Testing a trial state with one node for a quadratic-plus-sextic potential in two dimensions

(a) A particle in two dimensions has H = −∇² + V with V = r⁶/2 − 2r² (ħ²/2m = 1). E₀ < E₁ < … are its levels with angular momentum ℓ = 2. Writing ψ = r²e^(2iθ)f(r) makes f a radial function in 6 dimensions, with ∇²f = f″ + 5f′/r and weight r⁵. The state f = (r² − 6/5)φ with φ = e^(−r²) has as many nodes as the eigenfunction of E₁, and mean energy C. Prove or refute the claim E₁ ≤ C.
(b) As in (a), with V = 2r⁶ − 2r², f = (r² − 3/4)φ and φ = e^(−3r²/2).
(c) As in (a), with V = 4r⁶ − 2r², f = (r² − 2/3)φ and φ = e^(−2r²).

Bounds are rounded outwards (lower ones down, upper ones up), and C is rounded towards E₁. Gaps and percentages come from the rounded numbers as printed.

(a) The variational principle covers the trial state only if it is orthogonal to the exact lowest state. Here f′/φ = 22r/5 − 2r³. Averaging over the normalized φ², ⟨rⁿ⁺²⟩/⟨rⁿ⟩ = (n + 6)/4, so ⟨r²⟩ = 3/2, ⟨r⁴⟩ = 3, ⟨r⁶⟩ = 15/2, ⟨r⁸⟩ = 45/2 and ⟨r¹⁰⟩ = 315/4. Then
  norm = ⟨r⁴ − 12r²/5 + 36/25⟩ = 3 − 18/5 + 36/25 = 21/25
  kinetic = ⟨4r⁶ − 88r⁴/5 + 484r²/25⟩ = 30 − 264/5 + 726/25 = 156/25
  potential = ⟨r¹⁰/2 − 6r⁸/5 − 32r⁶/25 + 24r⁴/5 − 72r²/25⟩ = 315/8 − 27 − 48/5 + 72/5 − 108/25 = 2571/200
so C = (156/25 + 2571/200)/(21/25) = 1273/56 > 22.73.

Let ξ = P exp(−∫W dr) have one node. States that vanish at ξ's node form a subspace of codimension one, on which Barta's argument works on each side, so E₁ ≥ inf U with U = Hξ/ξ = V + div W − W² + (2WP′ − ∇²P)/P and div W = W′ + 5W/r. W is chosen to cancel the pole, and primes mean d/dr. Take P = r² − 17/12 and W = r³/2 + 575r/408. Then
  2WP′ − ∇²P = 2r⁴ + 575r²/102 − 12 = (2r² + 144/17)(r² − 17/12)
  V + div W − W² = r⁶/4 − 575r⁴/408 + 2303r²/166464 + 575/68
  U = r⁶/4 − 575r⁴/408 + 335231r²/166464 + 1151/68
  U − 1151/68 = r⁶/4 − 575r⁴/408 + 335231r²/166464 = (1/4)r²(r² − 575/204)² + 2303r²/83232 ≥ 0
so E₁ ≥ 1151/68 > 16.92.

A second Ritz value is always an upper bound. Take φ = √r·e^(−3r²/2) and the orthogonal χ = (r² − 7/6)φ. Matrix elements are taken as (g, Hh) = ∫(g′h′ + Vgh). Averaging over the normalized φ², ⟨rⁿ⁺²⟩/⟨rⁿ⟩ = (n + 7)/6, so ⟨1/r²⟩ = 6/5, ⟨r²⟩ = 7/6, ⟨r⁴⟩ = 7/4, ⟨r⁶⟩ = 77/24, ⟨r⁸⟩ = 1001/144 and ⟨r¹⁰⟩ = 5005/288. Then
  (φ, Hφ) = ⟨r⁶/2 + 7r² − 3 + 1/(4r²)⟩ = 77/48 + 49/6 − 3 + 3/10 = 1697/240
  (φ, Hχ) = ⟨r⁸/2 − 7r⁶/12 + 7r⁴ − 103r²/6 + 19/4 − 7/(24r²)⟩ = 1001/288 − 539/288 + 49/4 − 721/36 + 19/4 − 7/20 = −1277/720
  (χ, Hχ) = ⟨r¹⁰/2 − 7r⁸/6 + 553r⁶/72 − 94r⁴/3 + 331r²/9 − 7 + 49/(144r²)⟩ = 5005/576 − 7007/864 + 42581/1728 − 329/6 + 2317/54 − 7 + 49/120 = 9653/1440
  ‖χ‖² = ⟨r⁴ − 7r²/3 + 49/36⟩ = 7/4 − 49/18 + 49/36 = 7/18
The Ritz values solve (E − 1697/240)(E − 1379/80) = 1630729/201600, so E₀ ≤ 2917/240 − √((61/12)² + 1630729/201600) < 6.33 and E₁ ≤ 2917/240 + √((61/12)² + 1630729/201600) < 17.98. That is less than C, so the claim is true here.

So 16.92 ≤ E₁ ≤ 17.98, a gap of 9.5% of the spacing E₁ − E₀ (11.2). Numerically (uncertified) E₁ ≈ 17.458. On the same scale the lower bound misses it by 4.8%, and the upper by 4.7%.

(b) Here f′/φ = 17r/4 − 3r³. Averaging over the normalized φ², ⟨rⁿ⁺²⟩/⟨rⁿ⟩ = (n + 6)/6, so ⟨r²⟩ = 1, ⟨r⁴⟩ = 4/3, ⟨r⁶⟩ = 20/9, ⟨r⁸⟩ = 40/9 and ⟨r¹⁰⟩ = 280/27. Then
  norm = ⟨r⁴ − 3r²/2 + 9/16⟩ = 4/3 − 3/2 + 9/16 = 19/48
  kinetic = ⟨9r⁶ − 51r⁴/2 + 289r²/16⟩ = 20 − 34 + 289/16 = 65/16
  potential = ⟨2r¹⁰ − 3r⁸ − 7r⁶/8 + 3r⁴ − 9r²/8⟩ = 560/27 − 40/3 − 35/18 + 4 − 9/8 = 1801/216
so C = (65/16 + 1801/216)/(19/48) = 5357/171 > 31.3.

The harmonic potential V₀ = 9r² has levels eₙ = 3(4n + 6). Since
  V − V₀ + 10 = 2r⁶ − 11r² + 10 = (r² − 4/3)²(2r² + 119/24) + (3/8)(r² − 16/9)² ≥ 0
min–max gives E₁ ≥ 30 − 10 = 20.

Take φ = r e^(−5r²/2) and the orthogonal χ = (r² − 4/5)φ. Averaging over the normalized φ², ⟨rⁿ⁺²⟩/⟨rⁿ⟩ = (n + 8)/10, so ⟨1/r²⟩ = 5/3, ⟨r²⟩ = 4/5, ⟨r⁴⟩ = 4/5, ⟨r⁶⟩ = 24/25, ⟨r⁸⟩ = 168/125 and ⟨r¹⁰⟩ = 1344/625. Then
  (φ, Hφ) = ⟨2r⁶ + 23r² − 10 + 1/r²⟩ = 48/25 + 92/5 − 10 + 5/3 = 899/75
  (φ, Hχ) = ⟨2r⁸ − 8r⁶/5 + 23r⁴ − 192r²/5 + 11 − 4/(5r²)⟩ = 336/125 − 192/125 + 92/5 − 768/25 + 11 − 4/3 = −563/375
  (χ, Hχ) = ⟨2r¹⁰ − 16r⁸/5 + 607r⁶/25 − 334r⁴/5 + 1393r²/25 − 56/5 + 16/(25r²)⟩ = 2688/625 − 2688/625 + 14568/625 − 1336/25 + 5572/125 − 56/5 + 16/15 = 8084/1875
  ‖χ‖² = ⟨r⁴ − 8r²/5 + 16/25⟩ = 4/5 − 32/25 + 16/25 = 4/25
The Ritz values solve (E − 899/75)(E − 2021/75) = 316969/22500, so E₀ ≤ 292/15 − √((187/25)² + 316969/22500) < 11.1 and E₁ ≤ 292/15 + √((187/25)² + 316969/22500) < 27.9. That is less than C, so the claim is true here.

So 20.0 ≤ E₁ ≤ 27.9, a gap of 49% of the spacing E₁ − E₀ (16.1). Numerically (uncertified) E₁ ≈ 27.01. On the same scale the lower bound misses it by 44%, and the upper by 5.5%.

(c) Here f′/φ = 14r/3 − 4r³. Averaging over the normalized φ², ⟨rⁿ⁺²⟩/⟨rⁿ⟩ = (n + 6)/8, so ⟨r²⟩ = 3/4, ⟨r⁴⟩ = 3/4, ⟨r⁶⟩ = 15/16, ⟨r⁸⟩ = 45/32 and ⟨r¹⁰⟩ = 315/128. Then
  norm = ⟨r⁴ − 4r²/3 + 4/9⟩ = 3/4 − 1 + 4/9 = 7/36
  kinetic = ⟨16r⁶ − 112r⁴/3 + 196r²/9⟩ = 15 − 28 + 49/3 = 10/3
  potential = ⟨4r¹⁰ − 16r⁸/3 − 2r⁶/9 + 8r⁴/3 − 8r²/9⟩ = 315/32 − 15/2 − 5/24 + 2 − 2/3 = 111/32
so C = (10/3 + 111/32)/(7/36) = 1959/56 > 34.9.

The harmonic potential V₀ = 16r² has levels eₙ = 4(4n + 6). Since
  V − V₀ + 59/4 = 4r⁶ − 18r² + 59/4 = 4r²(r² − 5/4)² + 10(r² − 97/80)² + 31/640 ≥ 0
min–max gives E₁ ≥ 40 − 59/4 = 101/4.

Take φ = r e^(−3r²) and the orthogonal χ = (r² − 2/3)φ. Averaging over the normalized φ², ⟨rⁿ⁺²⟩/⟨rⁿ⟩ = (n + 8)/12, so ⟨1/r²⟩ = 2, ⟨r²⟩ = 2/3, ⟨r⁴⟩ = 5/9, ⟨r⁶⟩ = 5/9, ⟨r⁸⟩ = 35/54 and ⟨r¹⁰⟩ = 70/81. Then
  (φ, Hφ) = ⟨4r⁶ + 34r² − 12 + 1/r²⟩ = 20/9 + 68/3 − 12 + 2 = 134/9
  (φ, Hχ) = ⟨4r⁸ − 8r⁶/3 + 34r⁴ − 140r²/3 + 11 − 2/(3r²)⟩ = 70/27 − 40/27 + 170/9 − 280/9 + 11 − 4/3 = −13/9
  (χ, Hχ) = ⟨4r¹⁰ − 16r⁸/3 + 322r⁶/9 − 244r⁴/3 + 505r²/9 − 28/3 + 4/(9r²)⟩ = 280/81 − 280/81 + 1610/81 − 1220/27 + 1010/27 − 28/3 + 8/9 = 296/81
  ‖χ‖² = ⟨r⁴ − 4r²/3 + 4/9⟩ = 5/9 − 8/9 + 4/9 = 1/9
The Ritz values solve (E − 134/9)(E − 296/9) = 169/9, so E₀ ≤ 215/9 − √(9² + 169/9) = 215/9 − √898/3 < 14.0 and E₁ ≤ 215/9 + √(9² + 169/9) = 215/9 + √898/3 < 33.9. That is less than C, so the claim is true here.

So 25.2 ≤ E₁ ≤ 33.9, a gap of 45% of the spacing E₁ − E₀ (19.2). Numerically (uncertified) E₁ ≈ 32.91. On the same scale the lower bound misses it by 40%, and the upper by 5.2%.